Sums of squares for the transverse-field Ising chain

Each site n ∈ ℤ has a spin ½, with Pauli matrices Xₙ, Yₙ, Zₙ, and

H = Σₙ [−XₙXₙ₊₁ − Zₙ].

Bound the ground-state energy per site, e, by writing H as a constant plus squares.

Bounds are rounded outwards (lower ones down, upper ones up), but values after ≈ are rounded to the nearest. Gaps come from the printed numbers.

Term by term, e ≥ −2. Anticommuting terms do better: (−X₁X₂ − Z₁)² = 2, so e ≥ −√2 ≥ −1.415.

A square A†A has a nonnegative mean, and a Pauli string's lies in [−1, 1]. Write ≃ for equality once summed over translates.
A = 2 − 2Z₂ + iX₁Y₂ − X₂X₃ has A†A = 10 − 8Z₂ − 4X₁X₂ − 4X₂X₃ + 2X₁Z₂X₃ ≃ 10 − 8Z₁ − 8X₁X₂ + 2X₁Z₂X₃.
B = 2 − iX₁Y₂ − 3X₂X₃ − 2iX₂Y₃ has B†B = 18 − 12Z₃ − 12X₂X₃ − 6X₁Z₂X₃ ≃ 18 − 12Z₁ − 12X₁X₂ − 6X₁Z₂X₃.
The summand of H is then ≃ (1/12) A†A + (1/36) B†B − 4/3, so e ≥ −4/3 ≈ −1.3333.

A better choice:
C = 12 − 6Z₃ + 2iX₁Y₂ − 12X₂X₃ + iX₂Y₃ − 8iY₂X₃ − 2iY₁X₃ has C†C = 397 − 192Z₂ − 120Z₃ + 32Y₁Y₂ − 300X₂X₃ − 96Y₂Y₃ − 16Z₂Z₃ − 32X₁X₃ − 24Y₁Y₃ + 48X₁Z₂X₃ ≃ 397 − 312Z₁ − 300X₁X₂ − 64Y₁Y₂ − 16Z₁Z₂ − 32X₁X₃ − 24Y₁Y₃ + 48X₁Z₂X₃.
D = 12 − 8Z₃ − 3Z₄ − iX₁Y₂ + 2iX₂Y₃ + 2iY₂X₃ − 7X₃X₄ + iY₁X₃ has D†D = 276 − 192Z₃ − 72Z₄ + 4Y₁Y₂ − 32X₂X₃ + 32Y₂Y₃ + 8Z₂Z₃ − 168X₃X₄ + 48Z₃Z₄ − 4X₁X₃ + 16Y₁Y₃ + 28X₂Z₃X₄ ≃ 276 − 264Z₁ − 200X₁X₂ + 36Y₁Y₂ + 56Z₁Z₂ − 4X₁X₃ + 16Y₁Y₃ + 28X₁Z₂X₃.
E = 12 − 8Z₄ − 3iX₁Y₂ − 5iX₂Y₃ + 5iY₂X₃ − 7X₃X₄ − 4X₄X₅ + iY₁X₃ has E†E = 333 − 192Z₄ + 10Y₁Y₂ − 50Z₂Z₃ − 168X₃X₄ − 96X₄X₅ − 30X₁X₃ + 56X₃X₅ − 70X₂Z₃X₄ ≃ 333 − 192Z₁ − 264X₁X₂ + 10Y₁Y₂ − 50Z₁Z₂ + 26X₁X₃ − 70X₁Z₂X₃.
The summand of H is then ≃ 0.00107 C†C + 0.00153 D†D + 0.00137 E†E − 1.30328 + 0.0008 Z₁ − 0.01132 X₁X₂ − 0.0003 Y₁Y₂ − 0.00006 Z₁Z₂ + 0.00474 X₁X₃ + 0.0012 Y₁Y₃ + 0.0017 X₁Z₂X₃, so e ≥ −1.3234, after subtracting the sizes of the leftover strings.

Matrix-product states of bond dimension χ give e ≤ −1.2725 (χ = 2), −1.2731 (χ = 4) and −1.2732 (χ = 8 to 32). From its unrounded means, the best has ⟨C†C⟩ = 6.1, ⟨D†D⟩ = 6.44 and ⟨E†E⟩ = 12.8. With their weights these contribute 0.0065 + 0.0099 + 0.0175 = 0.0339 to its excess of about 0.0502 over −1.3234, and the leftover strings the rest. The best product state found has −1.2500, which puts the correlation energy at about 0.0232. Gaps to −1.2732 below are fractions of that.

A semidefinite program finds the best squares built from all strings, of limited length, in a window of sites, with leftover terms of H bounded by their size:

most factors | most sites spanned | window | strings | e ≥ | gap | time
1 | 1 | 4 | 13 | −1.332 | 253% | 0.01 s
1 | 1 | 12 | 37 | −1.311 | 163% | 0.01 s
2 | 2 | 4 | 40 | −1.307 | 146% | 0.01 s
2 | 2 | 10 | 112 | −1.285 | 51% | 0.08 s
2 | 3 | 6 | 100 | −1.288 | 64% | 0.07 s
3 | 3 | 4 | 112 | −1.307 | 146% | 0.05 s
3 | 3 | 6 | 208 | −1.288 | 64% | 0.4 s
2 | 3 | 10 | 184 | −1.2800 | 29% | 0.4 s
3 | 3 | 8 | 304 | −1.2815 | 36% | 3 s
3 | 4 | 6 | 397 | −1.288 | 64% | 2 s

So −1.2800 ≤ e ≤ −1.2732. The lower bound comes from the row (2, 3, 10), by a separate certificate that is not printed. The row (2, 3, 10) falls from −1.2800 to −1.2820 when the squares may not use XₙXₙ₊₁ anywhere, −1.2819 without XₙXₙ₊₂, −1.2812 without YₙYₙ₊₁, −1.2812 without Zₙ, −1.2812 without XₙYₙ₊₁, −1.2812 without YₙXₙ₊₁, −1.2806 without ZₙZₙ₊₁ and −1.2803 without the identity. Other strings, which it uses no more than these, were not tested.

uncertified mean | best row's optimum | trial state
XₙXₙ₊₁ | 0.645 | 0.637
Zₙ | 0.635 | 0.636
YₙYₙ₊₁ | −0.221 | −0.212
ZₙZₙ₊₁ | 0.546 | 0.540
XₙXₙ₊₂ | 0.561 | 0.541
YₙYₙ₊₂ | −0.045 | −0.036
XₙZₙ₊₁Xₙ₊₂ | 0.230 | 0.212